The best order of 7 unequal ions on a ring

7 classical particles move on a circle of radius 1: 2 of kind A (charge q = 1), 2 of kind B (charge q = 2), 2 of kind C (charge q = 4) and 1 of kind D (charge q = 6). A pair at chord distance r adds qq′/r. Find the order in the ground state, and enclose its energy E₀.

Bounds, including the cost of other orders, are rounded outwards (lower ones down, upper ones up), and the closest rival's energy down and its slack up. Percentages come from the printed bounds.

Clusters first. Each pair is best off diametrically opposite, which gives AA 1 × 0.5, AB 4 × 1, AC 4 × 2, AD 2 × 3, BB 1 × 2, BC 4 × 4, BD 2 × 6, CC 1 × 8, CD 2 × 12. So E₀ ≥ 80.5. The sum of a triple's three such pair energies has the minimum (certified as below) AAB 2.859 (×2), AAC 5.032 (×2), AAD 7.158 (×1), ABB 4.569 (×2), ABC 7.859 (×8), ABD 11.073 (×4), ACC 13.321 (×2), ACD 18.665 (×4), BBC 11.437 (×2), BBD 15.816 (×1), BCC 18.276 (×2), BCD 24.912 (×4), CCD 36.823 (×1). Each pair lies in 5 triples, and dividing the total by 5 gives E₀ ≥ 90.45. The 35 clusters of 4, divided by 10, give 98.40. The 21 clusters of 5, divided by 10, give 105.22.

In a fixed cyclic order a pair's angle θ stays between 0 and 2π, and with r = 2 sin(θ/2) its energy has a second derivative of at least (1/8)qq′. Under shifts δ with Σqδ = 0, the pairs' Taylor terms ½ × (1/8)qq′(δ − δ′)² add up to (5/4)Σqδ², as Σq = 20. So trial angles with net torques G (per radian) bound their whole order by E ≥ E_trial − Σ (1/5)G²/q. Take ABCBCAD at 0, 35.5, 90.4, 145.7, 201.2, 248.9, 305.2 degrees. For each later particle, a row gives the distance, the pair energy and the torque on that particle, each calculated from the angles.
A₁ | 0.61, 3.28015, 5.124 | 1.419, 2.81861, 1.399 | 1.911, 1.04653, 0.161 | 1.966, 2.03472, −0.19 | 1.649, 0.60634, −0.208 | 0.92, 6.51891, −6.288
B₂ | 0.922, 8.67727, 8.352 | 1.64, 2.43857, 0.851 | 1.984, 4.03135, 0.253 | 1.916, 1.04403, −0.157 | 1.418, 8.46315, −4.209
C₃ | 0.928, 8.6194, 8.226 | 1.646, 9.71892, 3.352 | 1.965, 2.03573, 0.193 | 1.908, 12.57545, −1.97
B₄ | 0.931, 8.5908, 8.164 | 1.567, 1.27601, 0.506 | 1.968, 6.09731, 0.551
C₅ | 0.809, 4.94629, 5.594 | 1.576, 15.22822, 5.949
A₆ | 0.944, 6.35888, 5.942
particle | G | slack
A₁ | 0.002 | 8.00×10⁻⁷
B₂ | 0.034 | 0.000116
C₃ | −0.05 | 0.000125
B₄ | 0.017 | 2.89×10⁻⁵
C₅ | 0.036 | 6.48×10⁻⁵
A₆ | −0.014 | 3.92×10⁻⁵
D₇ | −0.025 | 2.08×10⁻⁵
The rows' pair energies sum to 16.30526 + 24.65437 + 32.9495 + 15.96412 + 20.17451 + 6.35888. The minimum for ABCBCAD is therefore in [116.40624, 116.40664].

trial for ABCBCAD | lower | upper | gap/E₀
equal spacing | 109.3 | 117.5 | 7.0%
equilibrium rounded to 5° | 116.20 | 116.43 | 0.20%
equilibrium rounded to 1° | 116.350 | 116.413 | 0.054%
equilibrium rounded to 0.1° | 116.40624 | 116.40664 | 0.00034%
Measured from the final upper bound, the cluster bounds leave 31%, 22%, 15% and 9.6%.

The closest rival, ACACBBD, taken at 0, 47.6, 94.1, 140.4, 195.2, 238.6, 303.7, has the torques 0.012, 0.014, −0.026, 0.025, −0.003, 0.006, −0.029, so it can't go below its energy less its slack, 116.4169 − 0.0003 = 116.4166. Certifying all 48 orders (up to rotation and reflection) at their equilibria, in interval arithmetic, took 0.1 s. The table has the lowest 14 and the highest two.
rank | order | spacings, each to the nearest degree | E, at least
1 | ABCBCAD | 36, 55, 55, 56, 48, 56, 55 | 116.40658
2 | ACACBBD | 48, 46, 46, 55, 43, 65, 56 | 116.4169
3 | ACBBCAD | 48, 55, 43, 55, 48, 56, 56 | 116.4217
4 | ABCACBD | 36, 55, 46, 46, 56, 66, 55 | 116.4324
5 | ABDACBC | 35, 65, 56, 48, 55, 55, 45 | 116.4525
6 | ABDBCAC | 35, 65, 66, 56, 46, 46, 45 | 116.4793
7 | ABCBDAC | 35, 54, 56, 66, 56, 47, 45 | 116.4874
8 | ABCADBC | 35, 54, 48, 56, 66, 56, 45 | 116.4879
9 | AACBCBD | 28, 45, 55, 55, 56, 66, 54 | 116.4884
10 | ABCCBAD | 36, 55, 69, 55, 36, 55, 55 | 116.4932
11 | ABBCCAD | 35, 42, 55, 69, 48, 56, 54 | 116.530
12 | ABCCABD | 36, 55, 69, 46, 35, 65, 55 | 116.534
13 | AACCBBD | 28, 45, 69, 55, 43, 65, 54 | 116.554
14 | ABDBACC | 35, 65, 65, 35, 46, 69, 46 | 116.575
47 | AABBCDC | 26, 33, 42, 55, 81, 80, 44 | 117.136
48 | AABCDCB | 25, 33, 54, 81, 81, 54, 33 | 117.229
The first equilibrium's energy is at most 116.40659. So 116.40658 ≤ E₀ ≤ 116.40659, and the ground state is ABCBCAD. Any inequivalent order costs at least 0.010 more, about 0.0086% of E₀.